Weighted clusters for the spin-1/2 XXZ model on a 1/4-depleted simple cubic lattice, J = (1, 0.5, 0.2, −0.5), Δ = 0.5

Spins 1/2 sit on an infinite simple cubic lattice with 1/4 of its sites removed. Its 3D cell has six sites (A1, A2, B1, B2, C1, C2), and B1(1,0,0) is B1 shifted by (1,0,0) cells. Each cell's 13 bonds form four symmetry classes:
class 1, J₁ = 1: A1–B1, A1–B1(1,0,0), A1–B1(0,1,0), A1–B1(1,1,0), A2–B2, A2–B2(−1,0,0), A2–B2(0,−1,0), A2–B2(−1,−1,0) (making sheets)
class 2, J₂ = 0.5: A1–B2, A2–B1 (making dimers)
class 3, J₃ = 0.2: A1–C1, A2–C2 (making dimers)
class 4, J₄ = −0.5: C1–C2(0,0,−1) (making dimers)
H = Σ J (SˣᵢSˣⱼ + SʸᵢSʸⱼ + Δ SᶻᵢSᶻⱼ) counts each bond once, with Δ = 0.5 and ħ = 1. Bound the ground-state energy per site, e.

Bounds are rounded outwards (lower ones down, upper ones up). Unless stated otherwise, gaps and percentages come from the printed numbers.

Let t₁, t₂, t₃, t₄ be the means of ⟨SˣSˣ + SʸSʸ⟩ over each class and z₁, z₂, z₃, z₄ those of ⟨SᶻSᶻ⟩ over each class. Then e = (4/3)t₁ + (1/6)t₂ + (1/15)t₃ − (1/12)t₄ + (2/3)z₁ + (1/12)z₂ + (1/30)z₃ − (1/24)z₄. One bond splits by its total Sᶻ, with levels −0.625, 0.375, 0.125 in class 1; −0.3125, 0.1875, 0.0625 in class 2; −0.125, 0.075, 0.025 in class 3; −0.1875, 0.3125, −0.0625 in class 4. Term by term, e ≥ −(4/3) × 0.625 − (1/3) × 0.3125 − (1/3) × 0.125 − (1/6) × 0.1875 > −1.0105.

Any state bounds e from above. These repeat a unit along the given cell vectors, perhaps with commuting or disjoint gates on top, so that interval arithmetic can evaluate them on the infinite lattice.
optimized unit | repeated by | e ≤
six unentangled spins | (1,0,0) (0,1,0) (0,0,1) | −0.4125 + 10⁻⁶
six spins with 13 commuting gates exp(−iθSᶻSᶻ), one a bond, in local axes | (1,0,0) (0,1,0) (0,0,1) | −0.4668
one 16-site and four 2-site clusters | (2,−2,0) (1,1,0) (1,0,1) | −0.4515
one 16-site and four 2-site clusters joined by four 4-site gates | (2,−2,0) (1,1,0) (1,0,1) | −0.4707

For Anderson's cluster bound, spread one cell's total couplings, 8 for t₁, 1 for t₂, 0.4 for t₃, −0.5 for t₄, 4 for z₁, 0.5 for z₂, 0.2 for z₃ and −0.25 for z₄, over the matching terms in a cluster, to make an operator W. Averaged over its symmetry copies, ⟨W⟩ = 6e in the ground state, so e ≥ λ/6 for its lowest eigenvalue λ. The weights can be tuned, and other terms added with weights that cancel over equivalent places, since neither changes that average. These are four of 26 clusters tried with tuned weights, each the best trade-off of bound and simplicity in its size range, except III, picked as a weaker contrast:
I, a class-3 bond with its six neighbours and two further sites: A1, C1, B1, B1(1,1,0), B1(1,0,0), B1(0,1,0), B2, C2(0,0,−1), A1(−1,0,0), A1(0,−1,0)
II, A1 with its six neighbours and five further sites: A1, B2, C1, C2(0,0,−1), B1, B1(1,0,0), B1(0,1,0), B1(1,1,0), A1(1,0,0), A1(−1,0,0), A1(0,1,0), A1(0,−1,0)
III, A1 with five of its six neighbours and six further sites: A1, C1, C2(0,0,−1), A2(0,0,−1), B1, B1(1,0,0), B1(0,1,0), B1(1,1,0), A2, A2(1,0,0), A2(0,1,0), A2(1,1,0)
IV, a class-3 bond with its six neighbours and six further sites: A1, C1, B1, B1(1,1,0), B1(1,0,0), B1(0,1,0), B2, C2(0,0,−1), A1(−1,0,0), A1(0,−1,0), A1(1,0,0), A1(0,1,0), A2(1,0,0), A2(0,1,0)

The table has certified lower bounds on e, with the number of free weights in brackets. The gap is from a row's best bound to the best trial state's energy, relative to that energy's magnitude, 0.4707.
cluster | sites | bonds by class | equal weights | tuned weights | added pair terms | gap | seconds
I | 10 | 8+1+1+1 | −0.5537 | −0.5173 (8) | −0.5159 (26) | 9.6% | 1
II | 12 | 12+1+1+1 | −0.5490 | −0.5097 (2) | none free | 8.3% | 1
III | 12 | 4+4+2+1 | −0.5398 | −0.5340 (2) | −0.5340 (4) | 13% | 1
IV | 14 | 14+3+1+1 | −0.5397 | −0.5050 (10) | −0.5024 (28) | 6.7% | 9
On IV, tuned weights close 50% of the gap from −0.5397 and added pair terms 3.8%. The 10 sites of I beat the 12 of III by 0.0181.

Number the sites of IV from 1 to 14. Each row's terms share its weight evenly.
for | terms | equal weight | mean in a ground state of that W | tuned weight
t₁ | 1–3, 1–4 | 8/7 | −0.253 | 3.01
t₁ | 1–5, 1–6 | 8/7 | −0.256 | 4.14
t₁ | 3–9, 3–10, 4–11, 4–12 | 16/7 | −0.316 | 0.21
t₁ | 5–10, 5–11, 6–9, 6–12 | 16/7 | −0.302 | 0.7
t₁ | 7–13, 7–14 | 8/7 | −0.341 | −0.06
t₂ | 1–7 | 1/3 | −0.192 | 0.73
t₂ | 5–13, 6–14 | 2/3 | −0.236 | 0.27
t₃ | 1–2 | 0.4 | −0.212 | 0.4
t₄ | 2–8 | −0.5 | 0.422 | −0.5
z₁ | 1–3, 1–4 | 4/7 | −0.058 | 1.16
z₁ | 1–5, 1–6 | 4/7 | −0.056 | 0.17
z₁ | 3–9, 3–10, 4–11, 4–12 | 8/7 | −0.102 | 1.05
z₁ | 5–10, 5–11, 6–9, 6–12 | 8/7 | −0.088 | 1.34
z₁ | 7–13, 7–14 | 4/7 | −0.123 | 0.28
z₂ | 1–7 | 1/6 | −0.026 | 0.23
z₂ | 5–13, 6–14 | 1/3 | −0.043 | 0.27
z₃ | 1–2 | 0.2 | −0.040 | 0.2
z₄ | 2–8 | −0.25 | −0.174 | −0.25
Equal weights let t₁ be −0.341 on 7–13 but −0.253 on the equivalent 1–3. Tuning gives these two terms the weights −0.030 and 1.5, and both means become −0.286 in a mixture of the tuned W's lowest states. For total Sᶻ = 0, 1, 2, 3, 4, W's lowest levels are −3.0298, −3.0298, −2.9932, −2.8698, −2.6525, and no other sector goes below the least of them. With these rounded weights, interval Cholesky factorization proves W ≥ −3.0299, so e ≥ −0.5050.

That optimum still tells apart operators that the lattice makes equivalent. Added terms equalize the sets (a), (b) and (c) in turn, each the best of up to four tried, using four of the 18 further free weights.
set | added terms | mean just before its turn | weight
(a) | SˣSˣ + SʸSʸ on 1–13, 1–14 | 0.200 | −0.42
(a) | SˣSˣ + SʸSʸ on 9–14, 10–13, 11–13, 12–14 | 0.247 | 0.42
(b) | SˣSˣ + SʸSʸ on 3–13, 3–14, 4–13, 4–14 | −0.227 | 0.2
(b) | SˣSˣ + SʸSʸ on 7–9, 7–10, 7–11, 7–12 | −0.249 | −0.2
(c) | SˣSˣ + SʸSʸ on 9–10, 11–12 | 0.221 | −0.12
(c) | SˣSˣ + SʸSʸ on 9–12, 10–11 | 0.239 | 0.09
(c) | SˣSˣ + SʸSʸ on 13–14 | 0.236 | 0.03
The 18 earlier weights are now 3.29, 3.68, 0.09, 1.11, −0.17, 0.6, 0.4, 0.4, −0.5, 0.9, 0.78, 1.41, 0.76, 0.15, 0.54, −0.04, 0.2, −0.25. With this rounding, W ≥ −3.0170, so e ≥ −0.5029, a gain of 0.0021. With unrounded weights, the three steps bring 71%, 21% and 8% of the gain. The table's −0.5024 comes from a separate certificate, with all 28 free weights tuned to seven decimals.

The best lower bound is the table's entry for IV with added pair terms, whose certificate isn't printed. So −0.5024 ≤ e ≤ −0.4707, which is 0.0582 to 0.0899 below the unentangled state's −0.4125. Quantum Monte Carlo on 1536 sites at temperature 1/40 gives an uncertified −0.4734 ± 0.0002, 91% of the way from the lower bound to the upper.
uncertified mean | optimum of cluster IV | best trial state | difference × coefficient in e
t₁ | −0.2839 | −0.2685 | 0.0205
t₂ | −0.2439 | −0.2323 | 0.0019
t₃ | −0.1791 | −0.1858 | −0.0004
t₄ | 0.4126 | 0.3922 | 0.0017
z₁ | −0.0611 | −0.0495 | 0.0077
z₂ | −0.0292 | −0.0219 | 0.0006
z₃ | −0.0123 | 0.0000 | 0.0004
z₄ | −0.1630 | −0.1422 | −0.0009
The last column adds up to 0.0315, which differs from cluster IV's gap of 0.0317 owing to rounding.

Retuning cluster II, without added terms, at other values of Δ gives these bounds, beside some of its uncertified means:
Δ | e ≥ | z₁ | z₂ | z₃ | z₄
−0.1 | −0.4737 | −0.05 | −0.04 | −0.01 | −0.22
0.1 | −0.4843 | −0.05 | −0.04 | −0.01 | −0.21
0.3 | −0.4962 | −0.05 | −0.04 | −0.01 | −0.20
0.7 | −0.5260 | −0.07 | −0.04 | −0.01 | −0.13
0.9 | −0.5478 | −0.09 | −0.06 | −0.02 | −0.10
1.3 | −0.6408 | −0.19 | −0.19 | −0.18 | 0.24
Used as a trial state at another Δ, the original ground state has energy e + ((4/3)z₁ + (1/6)z₂ + (1/15)z₃ − (1/12)z₄)(Δ − 0.5), which can't be below that row's bound. Since e ≤ −0.4707, Δ = 0.9 gives (4/3)z₁ + (1/6)z₂ + (1/15)z₃ − (1/12)z₄ ≥ (−0.5478 + 0.4707)/0.4 ≥ −0.193 and Δ = −0.1 gives (4/3)z₁ + (1/6)z₂ + (1/15)z₃ − (1/12)z₄ ≤ (−0.4737 + 0.4707)/(−0.6) ≤ 0.005.